A sum of squares for a compass model on an infinite decorated chain of four sites per cell

Each site has a spin ½ with Pauli matrices X, Y, Z, and a string is a product of these. H is the sum of h over all shifts of the site numbers by multiples of 4. Enclose the ground-state energy per cell, e₀, for
  (a) h = 3Y₁Y₂ + 3X₁X₄ + 2X₂X₃ + 3Z₂Z₅ + Z₃Z₇ + 2Z₄Z₈
  (b) h = −2Z₁Z₂ − Y₁Y₄ − 2Y₂Y₃ − 2X₂X₅ − 2X₃X₇ − X₄X₈

Bounds are rounded outwards (lower ones down, upper ones up). Unless stated otherwise, percentages come from the rounded numbers as printed.

(a) Giving each term its own lowest eigenvalue, e₀ ≥ −14. The aim is to write the energy as a constant plus squares A†A, whose means cannot be negative. H is unchanged by shifts. Average the ground state over them, and write ≃ between operators that then have equal means. In A†A, two strings with real coefficients leave a cross term only if they commute, and a relative factor i reverses that. Take
  A₁ = 8 + 5Z₂Z₅ + 10Y₅Y₆ − 4iY₅Z₆X₇ + 4iZ₄X₅Y₈ + 4iY₅X₆Z₉
    A₁†A₁ = 237 + 80Z₂Z₅ + 160Y₅Y₆ − 40Z₂X₅Z₆X₇ − 40Z₂Z₄Y₅Y₈ + 40Z₂X₅X₆Z₉ + 80X₆X₇ + 80Z₄Z₅Y₆Y₈ + 80Z₆Z₉ ≃ 237 + 160Z₂Z₅ + 160Y₁Y₂ − 40Z₂X₅Z₆X₇ − 40Z₂Z₄Y₅Y₈ + 40Z₂X₅X₆Z₉ + 80X₂X₃ + 80Z₄Z₅Y₆Y₈
  A₂ = 4 + 2X₂X₃ + 3Z₃Z₇
    A₂² = 29 + 16X₂X₃ + 24Z₃Z₇
  A₃ = 2 + 4Z₂Z₅ − 2iY₁X₂Z₅ + 2iY₂X₃Z₅ + iY₅Z₆X₇ + iZ₄X₅Y₈ − iY₅X₆Z₉
    A₃†A₃ = 31 + 16Z₂Z₅ + 16Y₁Y₂ + 16X₂X₃ + 8Z₂X₅Z₆X₇ − 8Z₂Z₄Y₅Y₈ − 8Z₂X₅X₆Z₉
  A₄ = 3X₅ + 3X₈ − iZ₂Y₅ + iZ₅Y₆ − 2iZ₄Y₈
    A₄†A₄ = 24 + 18X₅X₈ + 6Z₂Z₅ + 6Y₅Y₆ + 12Z₄Z₈ + 4Z₂Z₄Y₅Y₈ − 4Z₄Z₅Y₆Y₈ ≃ 24 + 18X₁X₄ + 6Z₂Z₅ + 6Y₁Y₂ + 12Z₄Z₈ + 4Z₂Z₄Y₅Y₈ − 4Z₄Z₅Y₆Y₈
Let W = A₁†A₁ + 5A₂² + 5A₃†A₃ + 20A₄†A₄, and compare it with the energy term by term:
operator | coefficient in W | in 120h
Y₁Y₂ | 160 + 5·16 + 20·6 = 360 | 360
X₁X₄ | 20·18 = 360 | 360
X₂X₃ | 80 + 5·16 + 5·16 = 240 | 240
Z₂Z₅ | 160 + 5·16 + 20·6 = 360 | 360
Z₃Z₇ | 5·24 = 120 | 120
Z₄Z₈ | 20·12 = 240 | 240
Z₂X₅Z₆X₇ | −40 + 5·8 = 0 | 0
Z₂Z₄Y₅Y₈ | −40 + 5·(−8) + 20·4 = 0 | 0
Z₂X₅X₆Z₉ | 40 + 5·(−8) = 0 | 0
Z₄Z₅Y₆Y₈ | 80 + 20·(−4) = 0 | 0
1 | 237 + 5·29 + 5·31 + 20·24 = 1017 | 0
So 120h ≃ W − 1017. As ⟨W⟩ ≥ 0, e₀ ≥ −8.475.

For an upper bound, take these blocks side by side (unnormalized, with Z = 1 on ↑), repeated every eight sites:
  −3i|↑↑↑⟩ + |↑↑↓⟩ − 5|↑↓↑⟩ + i|↑↓↓⟩ + 5|↓↑↑⟩ + i|↓↑↓⟩ − 3i|↓↓↑⟩ − |↓↓↓⟩ on sites 2, 5 and 8, with ⟨X₂⟩ = 0, ⟨Y₂⟩ = ⟨Z₈⟩ = 8/9, ⟨Y₅⟩ = −7/9, ⟨Z₂Z₅⟩ = ⟨X₅X₈⟩ = −4/9
  |↑↑↑⟩ + (1 − 3i)|↑↑↓⟩ + i|↑↓↑⟩ + (−5 − 2i)|↑↓↓⟩ + i|↓↑↑⟩ + 6|↓↑↓⟩ − |↓↓↑⟩ − 3i|↓↓↓⟩ on sites 6, 9 and 12, with ⟨X₆⟩ = 3/11, ⟨Y₆⟩ = 35/44, ⟨Y₉⟩ = −3/4, ⟨Z₁₂⟩ = −10/11, ⟨Z₆Z₉⟩ = −23/44, ⟨X₉X₁₂⟩ = −17/44
  6|↑↓⟩ − |↓↓⟩ on sites 7 and 11, with ⟨X₇⟩ = −12/37, ⟨Z₇⟩ = 35/37, ⟨X₁₁⟩ = 0, ⟨Z₁₁⟩ = −1, ⟨Z₇Z₁₁⟩ = −35/37
A term's mean is the product of its parts' means in the blocks. The terms of h and of its shift by 4 give e₀ ≤ [3·(−3/4)·(8/9) + 3·(−17/44) + 3·(−4/9) + (−1)·(35/37) + 2·(−10/11)·(8/9) + 3·(−7/9)·(35/44) + 3·(−4/9) + 2·(3/11)·(−12/37) + 3·(−23/44) − 35/37 + 2·(8/9)·(−10/11)]/2 ≤ −7.2755.

Hence −8.475 ≤ e₀ ≤ −7.2755, a gap of 16% of the trial energy's depth below the spectrum's mean (at 0). A ring of 12 sites, which the trial state does not fit, gives −7.042 (uncertified).

(b) Term by term, e₀ ≥ −10. Average as before. Take
  A₁ = 7 − 9Z₅Z₆ + 3iZ₁Y₂X₅ − 2iZ₂Y₃X₅ − 4iZ₅X₆Y₇ + 6iZ₅Y₆X₉
    A₁†A₁ = 195 − 126Z₅Z₆ + 54Z₁Y₂Y₅Z₆ − 36Z₂Y₃Y₅Z₆ − 72Y₆Y₇ − 108X₆X₉ ≃ 195 − 126Z₁Z₂ + 54Z₁Y₂Y₅Z₆ − 36Z₂Y₃Y₅Z₆ − 72Y₂Y₃ − 108X₂X₅
  A₂ = 10 − 5Y₂Y₃ − 9X₃X₇ − iX₂Z₅Y₈
    A₂†A₂ = 207 − 100Y₂Y₃ − 180X₃X₇ + 10Z₂Y₃Z₅Y₈
  A₃ = 3 − 6Y₅Y₈ + iZ₁Y₂X₅ − 5iX₄Y₅Z₈
    A₃†A₃ = 71 − 36Y₅Y₈ − 12Z₁Y₂Z₅Y₈ − 60X₄X₈ ≃ 71 − 36Y₁Y₄ − 12Z₁Y₂Z₅Y₈ − 60X₄X₈
  A₄ = 7X₂ − 6X₅ + 3iZ₁Y₂ − 2iZ₂Y₃ − 3iY₅Z₆ + 2iZ₅Y₈
    A₄†A₄ = 111 − 84X₂X₅ − 42Z₁Z₂ − 28Y₂Y₃ − 36Z₅Z₆ − 24Y₅Y₈ − 18Z₁Y₂Y₅Z₆ + 12Z₁Y₂Z₅Y₈ + 12Z₂Y₃Y₅Z₆ − 8Z₂Y₃Z₅Y₈ ≃ 111 − 84X₂X₅ − 78Z₁Z₂ − 28Y₂Y₃ − 24Y₁Y₄ − 18Z₁Y₂Y₅Z₆ + 12Z₁Y₂Z₅Y₈ + 12Z₂Y₃Y₅Z₆ − 8Z₂Y₃Z₅Y₈
Let W = A₁†A₁ + 2A₂†A₂ + 3A₃†A₃ + 3A₄†A₄:
operator | in W | in 180h
Z₁Z₂ | −126 + 3·(−78) = −360 | −360
Y₁Y₄ | 3·(−36) + 3·(−24) = −180 | −180
Y₂Y₃ | −72 + 2·(−100) + 3·(−28) = −356 | −360
X₂X₅ | −108 + 3·(−84) = −360 | −360
X₃X₇ | 2·(−180) = −360 | −360
X₄X₈ | 3·(−60) = −180 | −180
Z₁Y₂Y₅Z₆ | 54 + 3·(−18) = 0 | 0
Z₂Y₃Y₅Z₆ | −36 + 3·12 = 0 | 0
Z₂Y₃Z₅Y₈ | 2·10 + 3·(−8) = −4 | 0
Z₁Y₂Z₅Y₈ | 3·(−12) + 3·12 = 0 | 0
1 | 195 + 2·207 + 3·71 + 3·111 = 1155 | 0
So 180h ≃ W − 1155 − 4Y₂Y₃ + 4Z₂Y₃Z₅Y₈. As ⟨W⟩ ≥ 0 and no string's mean exceeds 1 in size, e₀ ≥ (−1155 − 4 − 4)/180 = −1163/180 ≥ −6.4612.

For an upper bound, take these blocks side by side, repeated every eight sites:
  2|↑↑↑⟩ − |↑↑↓⟩ + 2|↑↓↑⟩ + |↑↓↓⟩ + 7|↓↑↓⟩ + 7|↓↓↓⟩ on sites 2, 3 and 5, with ⟨Z₂⟩ = −22/27, ⟨X₃⟩ = 26/27, ⟨Y₅⟩ = 0, ⟨Z₅⟩ = −23/27, ⟨X₂X₅⟩ = 14/27, ⟨Y₂Y₃⟩ = 7/27
  |↑↑⟩ − |↑↓⟩ − |↓↑⟩ + |↓↓⟩ on sites 4 and 8, with ⟨X₄⟩ = ⟨X₈⟩ = −1, ⟨Y₄⟩ = ⟨Y₈⟩ = 0, ⟨X₄X₈⟩ = 1
  2|↑↑↑⟩ − |↑↑↓⟩ + 2|↑↓↑⟩ + |↑↓↓⟩ + 7|↓↑↓⟩ + 7|↓↓↓⟩ on sites 6, 7 and 9, with ⟨Z₆⟩ = −22/27, ⟨X₇⟩ = 26/27, ⟨Y₉⟩ = 0, ⟨Z₉⟩ = −23/27, ⟨X₆X₉⟩ = 14/27, ⟨Y₆Y₇⟩ = 7/27
The terms of h and of its shift by 4 give e₀ ≤ [−2·(−23/27)·(−22/27) − 2·(7/27) − 2·(14/27) − 2·(26/27)·(26/27) − 1 − 2·(−23/27)·(−22/27) − 2·(7/27) − 2·(14/27) − 2·(26/27)·(26/27) − (−1)·(−1)]/2 = −1409/243 ≤ −5.7983.

Hence −6.4612 ≤ e₀ ≤ −5.7983, a gap of 11% of the trial energy's depth below the spectrum's mean (at 0). A ring of 12 sites gives −6.090 (uncertified). Of the unrounded lower bound's slack in that ring, in shares rounded to add up, the squares in turn hold 16%, 39%, 25%, 10%, and the leftover terms 10%.